An electron in a nanocrystal of cubic symmetry with 32 facets

In nm, the crystal is cut out by x + y + z ≤ 4 and 2x + y ≤ 5, with their images under every permutation and sign change of x, y and z. Bound the lowest eigenvalue λ of the continuum −∇² with hard walls, and the confinement energy 38.1λ/m meV for an effective mass of m = 0.04 electron masses.

Bounds are rounded outwards (lower ones down, upper ones up). Gaps, percentages and energies in meV come from the printed bounds.

facet | copies | corners | area | distance from (0, 0, 0) | copies×area/distance
x + y + z = 4 | 8 | (2, 1, 1), (5/3, 5/3, 2/3), (1, 2, 1), (2/3, 5/3, 5/3), (1, 1, 2), (5/3, 2/3, 5/3) | √3 | 4√3/3 | 6
2x + y = 5 | 24 | (2, 1, −1), (5/3, 5/3, −2/3), (5/3, 5/3, 2/3), (2, 1, 1), (5/2, 0, 0) | 19√5/18 | √5 | 76/3

The volume is 32/3 + 380/9 = 476/9, and a ball of that volume has a lower level (Faber–Krahn), so λ ≥ 1.820. A trial state that is constant on scaled copies of the surface gives λ ≤ π²Σ(area/distance)/(3×volume) ≈ π²×31.333/(3×52.889), at most 1.950.

The section at height z or −z has the area S = 50/3 − 2z² for 0 ≤ z ≤ 2/3, 14 + 8z − 8z² for 2/3 ≤ z ≤ 1, 23 − 10z + z² for 1 ≤ z ≤ 5/3, 28 − 8z − 2z² for 5/3 ≤ z ≤ 2 and 100 − 80z + 16z² for 2 ≤ z ≤ 5/2. By Faber–Krahn in the plane it costs at least V = (2.4048255…)²π/S, so the lowest level of −f″ + Vf is a lower bound. With each slab's least V, integrate −f″ + Vf = 1.68f downwards from f(5/2) = 0:

down to z | largest S | V ≥ | −f′/f
2.4 | 0.1600 | 113 | 13.5
2.3 | 0.6400 | 28.3 | 7.11
2.2 | 1.440 | 12.6 | 4.84
2.1 | 2.560 | 7.09 | 3.64
2 | 4.000 | 4.54 | 2.88
1.9 | 5.580 | 3.25 | 2.36
1.8 | 7.120 | 2.55 | 1.98
1.7 | 8.620 | 2.10 | 1.69
1.6 | 9.560 | 1.90 | 1.46
1.5 | 10.25 | 1.77 | 1.29
1.4 | 10.96 | 1.65 | 1.14
1.3 | 11.69 | 1.55 | 1.01
1.2 | 12.44 | 1.46 | 0.896
1.1 | 13.21 | 1.37 | 0.794
1 | 14.00 | 1.29 | 0.699
0.9 | 14.72 | 1.23 | 0.611
0.8 | 15.28 | 1.18 | 0.529
0.7 | 15.68 | 1.15 | 0.452
0.6 | 15.95 | 1.13 | 0.380
0.5 | 16.17 | 1.12 | 0.312
0.4 | 16.35 | 1.11 | 0.247
0.3 | 16.49 | 1.10 | 0.184
0.2 | 16.59 | 1.09 | 0.123
0.1 | 16.65 | 1.09 | 0.063
0 | 16.667 | 1.09 | 0.0037

With no node and f still growing at the middle, λ ≥ 1.68. Among states even under x → −x, y → −y and z → −z, Liu's Crouzeix–Raviart bound (10296 faces) puts the first two levels above 1.75 and 5.37. Given the second, Lehmann–Goerisch turns each Ritz upper bound into a lower one, here with polynomials on 120 tetrahedra:

degree | functions | lower | upper | gap/upper | time
2 | 154 | 1.827 | 1.862 | 1.9% | 40 ms
3 | 522 | 1.8386 | 1.8411 | 0.14% | 90 ms
4 | 1244 | 1.83934 | 1.83995 | 0.033% | 0.2 s
6 | 4230 | 1.839573 | 1.839670 | 0.0053% | 1.2 s

With 1.839573 ≤ λ ≤ 1.839670, the energy is 1752.19 to 1752.29 meV, of which Faber–Krahn proves 99% and the slices 91%. The lowest level that is odd under x → −x lies in [3.7604, 3.7622], by the same method, so it is 1829.4 to 1831.4 meV higher.